Beyond T2 with three-electron density matrices: SnBr₂ with Sn–Br1 at 4.3 Å, (6e, 6o)

The model geometry is C2v, with these bond lengths in Å: each Sn–Br 2.54. Angle: Br1–Sn–Br2 100°. From there Sn–Br1 is set to 4.3 Å, the pieces moving rigidly. H is the Coulomb Hamiltonian of 6 electrons in the 6 natural orbitals of a ¹A′ CASSCF/def2-SVP (core potential on Sn) solution, with 43 inner orbitals (30 a′, 13 a″) kept full. This finite model is defined by its integrals in double precision, and its lower bounds say nothing about the continuum.

Orbitals (Cs labels; main atomic weights):
1 (a′): σ(Sn–Br2); Br2 4p 69%, Sn 5s 17%
2 (a′): on Sn; Sn 5s 75%, Sn 5p 14%
3 (a′): σ(Sn–Br1); Br1 4p 63%, Sn 5p 36%
4 (a′): σ*(Sn–Br1); Sn 5p 60%, Br1 4p 37%
5 (a″): Sn 5pπ
6 (a′): σ*(Sn–Br2); Sn 5p 57%, Br2 4p 21%, non-valence 15%

The determinant Φ with occupations |222000⟩ lies at −5357.5292 hartree. E is H's lowest singlet eigenvalue, in millihartree (mEh) from there, and −E will be called the correlation energy. How much of the gap that the two-electron conditions leave do the four three-electron conditions close, and which of them matter?

Energy bounds are rounded outwards (lower ones down, upper ones up). The gaps and percentages that follow come from the printed numbers.

⟨H⟩ is linear in the one- and two-electron density matrices (the moments), so its minimum under conditions that every state obeys is a lower bound, here certified in interval arithmetic. The minimizing moments are called the optimum. With annihilators a, occupations n = a†a and their total N, ⟨B†B⟩ ≥ 0 for any linear combination B of monomials aa (D), a†a† (Q) or a†a (G). For aaa (T1) or a†aa (T2), the three-electron terms cancel in ⟨B†B + BB†⟩ ≥ 0. The moments are spin-invariant, and obey the sum rules ⟨X(N − 6)⟩ = ⟨XS_z⟩ = 0 for X = 1 or a†a.

Full CI (100 ¹A′ functions) gives a state Ψ with the leading weights |222000⟩ 0.789, |220200⟩ 0.177, |202020⟩ 0.015, |022002⟩ 0.0052, |200220⟩ 0.0033, |202002⟩ 0.0024. Ψ proves E ≤ −79.9728 and is numerically exact, so a lower bound's gap to that is its own slack. With two-electron moments alone:
conditions | E ≥ | gap | gap over −E | seconds
DQG | −83.11 | 3.1372 | 3.9% | 0.1
DQG+T1 | −80.917 | 0.9442 | 1.2% | 0.2
DQG+T1+T2 | −80.0069 | 0.0341 | 0.043% | 0.8

T1 and T2 each ask only that a sum of two squares be positive. With three-electron moments as further unknowns, each square can be held positive alone: ⟨B†B⟩ ≥ 0 for B of type aaa (D3) and a†a†a† (Q3), which add up to T1, and a†aa (E3) and a†a†a (F3), which add up to T2. The sum rules, now also with X = a†a†aa, tie the 20 electron triples to the 15 pairs. The unknowns grow from 237 to 1,707, and the new conditions are matrices of these sizes, by spatial symmetry.
operators | a′ | a″
D3, Q3, spin 1/2 | 45 | 25
D3, Q3, spin 3/2 | 10 | 10
E3, F3, spin 1/2 | 140 | 76
E3, F3, spin 3/2 | 55 | 35

Each line below adds some of them to DQG+T1+T2. An eigenvalue is the least value of a condition's mean square over B with coefficients of norm 1, and the last column has those below −10⁻⁵ of the conditions left out, at the optimum found. That optimum is uncertified. Its three-electron moments do not enter ⟨H⟩ and need not be unique, so one violated inequality can sometimes be mended at no cost, even where the whole condition cannot.
added | E ≥ | gap over −E | share of the DQG+T1+T2 gap closed | seconds | eigenvalues
D3 and Q3 | −80.0062 | 0.042% | 2.1% | 5.9 | E3 −0.00087, F3 −0.00087
E3 | −79.9799 | 0.0089% | 79% | 13 | D3 −0.00001, Q3 −0.00018, F3 −0.00023
F3 | −79.9786 | 0.0073% | 83% | 11 | D3 −0.00025, Q3 −0.00003, E3 −0.00032
E3 and F3 | −79.9731 | 0.00038% | 99.1% | 9.5 | –
all four | −79.9731 | 0.00038% | 99.1% | 11 | –

With D3 and Q3, the optimum violates F3, for example on orbitals 3 [σ(Sn–Br1)] and 5 [Sn 5pπ]. For B = a†₃↑a†₅↑a₅↓, B†B = (1−n₃↑)(1−n₅↑)n₅↓ = n₅↓ − n₃↑n₅↓ − n₅↑n₅↓ + n₃↑n₅↑n₅↓ has the rounded mean 0.0000 in Ψ, but −0.0002 in that optimum. T2 lets this pass, because the optimum's ⟨BB†⟩ is just large enough to make up for it. Imposing this inequality alone gives E ≥ −80.0060, closing 0.6% of the gap of that rung.

With E3, the optimum violates F3, for example on orbitals 1 [σ(Sn–Br2)], 2 [on Sn], 3 [σ(Sn–Br1)] and 4 [σ*(Sn–Br1)]. Take B₁ = a†₂↑a†₄↑a₁↓, B₂ = a†₃↑a†₄↑a₁↓ and B₃ = a†₁↑a†₂↑a₄↓.
rounded mean of | Ψ | optimum
B₁†B₁ = n₁↓(1−n₂↑)(1−n₄↑) = n₁↓ − n₁↓n₂↑ − n₁↓n₄↑ + n₁↓n₂↑n₄↑ | 0.017751 | 0.017763
B₂†B₂ = n₁↓(1−n₃↑)(1−n₄↑) | 0.000566 | 0.000573
B₃†B₃ = (1−n₁↑)(1−n₂↑)n₄↓ | 0.000057 | 0.000077
B₁†B₂ = −n₁↓(1−n₄↑)a†₃↑a₂↑ | −0.002972 | −0.002986
B₁†B₃ = (1−n₂↑)a†₁↑a†₁↓a₄↓a₄↑ | −0.000234 | −0.000095
B₂†B₃ = a†₁↓a₄↑a₃↑a†₁↑a†₂↑a₄↓ = −a†₁↑a†₁↓a†₂↑a₄↓a₄↑a₃↑ | 0.000025 | −0.000079
For B = B₁ + 5B₂ + 5B₃, the last column gives ⟨B†B⟩ = 0.017763 + 25×0.000573 + 25×0.000077 − 10×0.002986 − 10×0.000095 − 50×0.000079 = −0.000747, against 0.002516 in Ψ. T2 lets this pass, because the optimum's ⟨BB†⟩ is about 20, which makes up for it. Imposing this 3×3 block alone gains next to nothing.

The optima can be compared with Ψ. In this selection, n with no arrow counts both spins.
rounded mean of | Ψ | all four | DQG+T1+T2 | DQG
n₁ | 1.983 | 1.983 | 1.983 | 1.977
n₂ | 1.952 | 1.952 | 1.951 | 1.943
n₃ | 1.633 | 1.633 | 1.633 | 1.629
n₄ | 0.368 | 0.368 | 0.368 | 0.372
n₅ | 0.041 | 0.041 | 0.042 | 0.051
n₆ | 0.023 | 0.023 | 0.023 | 0.028
a†₄↑a†₄↓a₃↓a₃↑ | −0.385 | −0.385 | −0.385 | −0.380
a†₅↑a†₅↓a₂↓a₂↑ | −0.134 | −0.134 | −0.134 | −0.143
a†₆↑a†₆↓a₁↓a₁↑ | −0.079 | −0.079 | −0.079 | −0.090

So −79.9731 ≤ E ≤ −79.9728. The three-electron conditions close the gap to 0.0003 mEh, for 14 times the run time.